Ising model on the stacked triangular lattice, with J₁, J₂, J₃′, W and h

The infinite stacked triangular lattice consists of the integer points (x, y, z), with metric R² = x² + xy + y² + 2z². Each site has a spin σ = ±1, and H = Σ J σᵢσⱼ + Σ W σᵢσⱼσₖ − Σ h σᵢ, counting each pair once, with couplings labelled by symmetry class. W acts on every image of the equilateral triangle (0,0,0), (1,0,0), (0,1,0) (2 per site).

class | R² | example | pairs per site
1 | 1 | (0,0,0) to (1,0,0) | 3
2 | 2 | (0,0,0) to (0,0,1) | 1
3′ | 3 | (0,0,0) to (1,1,0), Δz = 0 | 3

Bound the ground-state energy per site, E₀, for (J₁, J₂, J₃′, W, h) = (3, −2, 1, 1, 15), (4, −2, −1, 1, 3) and (8, 3, 7, 3, 31).

With spatial averages M = ⟨σ⟩, C = ⟨σᵢσⱼ⟩ and T = ⟨σᵢσⱼσₖ⟩, the energy per site is E = 3J₁C₁ + J₂C₂ + 3J₃′C₃′ + 2WT − hM. An inequality that holds in every state of a small cluster can be averaged over all the cluster's symmetry images. That makes it a linear constraint on these moments in any configuration, periodic or not. Below, a, b, c, … are the values on a cluster's sites, in order, and brackets give the classes of their pairs. Each step adds a constraint that the last optimum violates, and minimizes E again. The steps were picked from a wider search, with the final certificate known.

For (3, −2, 1, 1, 15), E = −15M + 9C₁ − 2C₂ + 3C₃′ + 2T. Term by term, E ≥ −31 at the moments (M, C₁, C₂, C₃′, T) = (1, −1, 1, −1, −1).
On the pair a (0,0,0), b (1,0,0) [in class 1], L₁ = ⟨(1−a)(1−b)⟩ = 1 − 2M + C₁ ≥ 0. It was −2 at the last optimum; now linear programming gives E ≥ −16 at (0, −1, 1, −1, −1).
On the equilateral triangle a (2,0,0), b (0,1,0), c (1,2,0) [all pairs in class 3′], ⟨(a+b+c)²⟩ = 3 + 6C₃′ ≥ 1, as the sum is odd, so L₂ = 1 + 3C₃′ ≥ 0. It was −2; now E ≥ −14 at (0, −1, 1, −1/3, −1).
On (0,0,0), (1,0,0), (0,1,0) [all pairs in class 1], (a+b+c)² ≥ 1 gives L₃ = 1 + 3C₁ ≥ 0. It was −2; now E ≥ −13 at (1/3, −1/3, 1, −1/3, −1).
On the rhombus a (0,0,0), b (1,0,0), c (0,1,0), d (1,1,0) [ab, ac, bc, bd, cd in class 1; ad in 3′], ⟨(a+b+c+d−1)²⟩ = 5 − 8M + 10C₁ + 2C₃′ ≥ 1, so L₄ = 2 − 4M + 5C₁ + C₃′ ≥ 0. It was −4/3; now E ≥ −37/3 at (5/9, 1/9, 1, −1/3, −1).
On (0,0,0), (1,1,0) [in class 3′], L₅ = ⟨(1−a)(1−b)⟩ = 1 − 2M + C₃′ ≥ 0. It was −4/9; now E ≥ −23/2 at (1/2, 0, 1, 0, −1).
On (0,0,0), (1,0,0), (0,1,0), add these lines, whose means follow the arrows:
  −(a + b + c) → −3M
  −(ab + ac + bc) → −3C₁
  3abc → 3T
Over 2³ states the least sum is −3, so L₆ = 1 − M − C₁ + T ≥ 0. It was −1/2; now E ≥ −21/2 at (1/2, 0, 1, 0, −1/2).
The certificate is E + 21/2 = (13/8)L₁ + (15/8)L₄ + (9/8)L₅ + 2L₆ + 2(1 − C₂), in which no term is negative. From above, a search of periodic cells suggests σ = −1 only at (0,0,0), with periods (0,0,1), (2,0,0), (0,2,0) (4-site cell). Per cell 6 of 12, 0 of 4 and 6 of 12 pairs are antiparallel, which matches the optimum, so E₀ = −21/2.
Relative to the ordering energy (a uniformly random configuration’s energy minus this one’s), 21/2, the gap went 195%, 52%, 33%, 24%, 17%, 9.5%, 0, and dropping one constraint reopens it to 12% (L₁), 24% (L₄), 4.8% (L₅) or 9.5% (L₆). For general couplings the multipliers are (5h − 6J₁ − 30J₃′ − 14W)/8 on L₁, (6J₁ + 6J₃′ + 6W − h)/8 on L₄, (18J₃′ + h − 6J₁ − 6W)/8 on L₅, 2W on L₆ and −J₂ on (1 − C₂). Varying J₃′ alone, the proof holds for 1/2 ≤ J₃′ ≤ 43/30. Below 1/2 the structure is beaten by σ = −1 only where x − y ≡ 0 mod 3 (3-site cell), with moments (1/3, −1/3, 1, 1, −1).

For (4, −2, −1, 1, 3), E = −3M + 12C₁ − 2C₂ − 3C₃′ + 2T. With L₁ to L₆, E ≥ −12 at (1/3, −1/3, 1, 1, −1).
The certificate is E + 12 = (3/2)L₁ + (7/2)L₃ + 2(1 − C₂) + 3(1 − C₃′) + 2(1 + T). Take σ = −1 only where x − y ≡ 0 mod 3 (3-site cell). Per cell 6 of 9, 0 of 3 and 0 of 9 pairs are antiparallel, which matches the optimum, so E₀ = −12.
Relative to the ordering energy, 12, dropping one constraint reopens the gap to 46% (L₃). Dropping just L₁ costs nothing. As M = 1/3 − (1/2)L₁ + (1/6)L₃, any configuration within ε of E₀ has 1/3 − (1/3)ε ≤ M ≤ 1/3 + (1/21)ε.

For (8, 3, 7, 3, 31), E = −31M + 24C₁ + 3C₂ + 21C₃′ + 6T. With L₁ to L₆, E ≥ −79/3 at (1/3, −1/15, −1, −1/3, −11/15).
On (0,0,0), (0,0,1) [in class 2], L₇ = ⟨(1−a)(1−b)⟩ = 1 − 2M + C₂ ≥ 0. It was −2/3; now E ≥ −677/27 at (5/27, −5/27, −17/27, −1/3, −1).
On the centred triangle a (1,−1,0), b (−1,0,0), c (0,0,0), d (0,1,0) [ac, bc, cd in 1; ab, ad, bd in 3′], ⟨(a+b+c+d−1)²⟩ = 5 − 8M + 6C₁ + 6C₃′ ≥ 1, so L₈ = 2 − 4M + 3C₁ + 3C₃′ ≥ 0. It was −8/27; now E ≥ −24 at (0, −1/3, −1, −1/3, −1).
On (0,0,0), (1,0,0), (0,1,0) [all pairs in class 1; abc in T], L₉ = ⟨(1+a)(1+b)(1+c)⟩ = 1 + 3M + 3C₁ + T ≥ 0. It was −1; now E ≥ −23 at (1/5, −1/5, −3/5, −1/5, −1).
On the rhombus a (0,0,0), b (1,0,0), c (0,1,0), d (1,1,0), add:
  −(a + d) → −2M
  ab + ac + bd + cd → 4C₁
  2ad → 2C₃′
  abc + bcd → 2T
Over 2⁴ states the least sum is −2, so L₁₀ = 1 − M + 2C₁ + C₃′ + T ≥ 0. It was −4/5; now E ≥ −19 at (1/3, 1/9, −1/3, −1/3, −5/9).
On a (1,−1,0), b (0,0,0), c (1,0,0), d (2,0,0), e (−1,1,0), f (0,1,0), g (1,1,0), k (0,2,0), l (1,−1,1), m (0,0,1), o (1,0,1), p (2,0,1), r (−1,1,1), s (0,1,1), t (1,1,1), u (0,2,1), add:
  −2(b + g + m + t) − 3(a + d + e + k + l + p + r + u) − 10(c + f + o + s) → −72M
  6(cf + os) + bc + bf + cg + fg + mo + ms + ot + st − (ab + be + dg + gk + lm + mr + pt + tu) → 12C₁
  6(co + fs) + 3(al + bm + dp + er + gt + ku) → 30C₂
  3(af + ce + ck + df + ls + or + ou + ps) + ad + bg + ek + lp + mt + ru → 30C₃′
  4(cs + fo) + bo + bs + cm + ct + fm + ft + go + gs − (am + ao + bl + br + cl + cp + do + dt + em + es + fr + fu + gp + gu + ks + kt) → 0, in a further class 3, with R² = 3
  4(bcf + cfg + mos + ost) + 3(abc + bef + cdg + fgk + lmo + mrs + opt + stu) → 40T
Over 2¹⁶ states the least sum is −56, so L₁₁ = 28 − 36M + 6C₁ + 15C₂ + 15C₃′ + 20T ≥ 0. It was −40/9; now E ≥ −873/47 at (9/47, −11/141, −29/47, −1/3, −15/47).
The certificate is E + 873/47 = (7/94)L₂ + (147/94)L₇ + (239/47)L₈ + (192/47)L₁₀ + (9/94)L₁₁. Take σ = −1 only at (0,0,0), with periods (1,0,1), (1,0,−1), (0,2,0) (4-site cell). Per cell 6 of 12, 2 of 4 and 6 of 12 pairs are antiparallel, and the moments are (1/2, 0, 0, 0, −1/2), so −873/47 ≤ E₀ ≤ −37/2. The gap, (7/94)·1 = 7/94, comes from L₂ = 1. The search did not close it.
Relative to the ordering energy, 37/2, the gap went 42%, 36%, 30%, 24%, 2.7%, 0.40%, and dropping one constraint widens it to 0.65% (L₂), 2.7% (L₇), 14% (L₈), 11% (L₁₀) or 2.7% (L₁₁). The simpler choice of σ = −1 only where y + z ≡ 0 mod 2 (2-site cell) has moments (0, −1/3, −1, −1/3, 0), so the certificate's nonzero term is L₁₁ = 6, and it lies (9/94)·6 = 27/47 above the lower bound.

The searches whose results were kept took 1 s.